Diffusion coefficient of a generalized exclusion process with up to 3 particles a site

Each site of an infinite chain holds 0 to 3 particles. Strings of adjacent sites change at these rates:
10 ⇌ 01: 1 both ways
11 ⇌ 02: 2 forward, 1 back
12 ⇌ 03: 1 forward, 2 back
20 ⇌ 11: 1 forward, 2 back
21 ⇌ 12: 1 both ways
22 ⇌ 13: 1/4 forward, 1 back
30 ⇌ 21: 2 forward, 1 back
31 ⇌ 22: 1 forward, 1/4 back
32 ⇌ 23: 2 both ways
In equilibrium the sites are independent, and 0, 1, 2, 3 have probabilities 1/19, 2/19, 8/19, 8/19. Particles are conserved, so there is no gap: if nothing else is conserved, hydrodynamics predicts that a wave of small wave number k relaxes at the rate Dk². Bound the Green–Kubo coefficient D.

Bounds are rounded outwards (lower ones down, upper ones up). Percentages come from the printed bounds, and the one after “at least” is rounded down.

The density is 42/19, and the particle number's variance per site is χ = 250/361. By the Varadhan–Spohn formula, Dχ is the infimum of ΣPc(d + δG)². The sum is over the forward moves, of probability P, rate c and particle displacement d, and δG is the change in any weighted count G of local patterns. G = 0 gives Dχ ≤ (2/361) + (4/361)(2) + (16/361) + (8/361) + (16/361) + (64/361)(1/4) + (8/361)(2) + (16/361) + (64/361)(2) = 226/361, so D ≤ 113/125.

Upper bounds. Let N count a pattern, with * for any site. Scaling one count optimally removes b²/A, where b = ΣPc·d·δG and A = ΣPc·δG². For G = N(23) − N(32), the flux Pc, in units of 1/130321, splits by (d, δG) as (1, −1): 15360, (1, 0): 45746, (1, 1): 18304, (1, 2): 2176. The distinct gains from a pattern of up to 2 sites that contains no 0, alone or less its mirror image:
G | b | A | D ≤
N(12) | 128/6859 | 0.1792 | 0.9012
N(13) | −128/6859 | 1152/6859 | 0.9011
N(23) | 192/6859 | 0.2873 | 0.9001
N(12) − N(21) | 256/6859 | 0.2694 | 0.8966
N(13) − N(31) | −256/6859 | 0.2524 | 0.8961
N(23) − N(32) | 384/6859 | 0.3251 | 0.8901

Lower bounds. Take other reversible rates a, of either sign, on the same moves, such that forward minus backward rates in a window equal h(window less its last site) − h(window less its first). Then ΣPa·δG = 0 for every G, and Cauchy–Schwarz gives Dχ ≥ (ΣPad)²/Σ(Pa²/c).
With each rule padded to 2 sites, take a = 10 for 10→01, 12 for 11→02, 9 for 12→03, 6 for 20→11, 5 for 21→12, 2 for 22→13, 18 for 30→21, 8 for 31→22, 12 for 32→23. Then h = 10[1] + 6[2] + 18[3], where brackets test a pattern. So Dχ ≥ (1508/361)²/(10424/361), and D ≥ 0.8726.

Optimizing over all patterns, or all such rates, within a window:
sites | independent choices of a | D ≥ | D ≤ | seconds
2 | 3 | 0.8729 | 0.8900 | <0.01
3 | 3 | 0.8729 | 0.8879 | 0.04
4 | 24 | 0.8846 | 0.8875 | 0.9
5 | 78 | 0.8852 | – | 1

So 0.8852 ≤ D ≤ 0.8875, a width of 0.26% of the upper bound. The uncorrelated estimate G = 0 is too high by at least 1.8%. With the same rates at other densities (a on 4 sites, G on 3):
density | bound from G = 0 | D ≥ | D ≤
330/971 | 0.6579 | 0.6574 | 0.6575
90/77 | 0.6028 | 0.5953 | 0.5964
798/295 | 1.502 | 1.493 | 1.496
18810/6499 | 1.830 | 1.828 | 1.829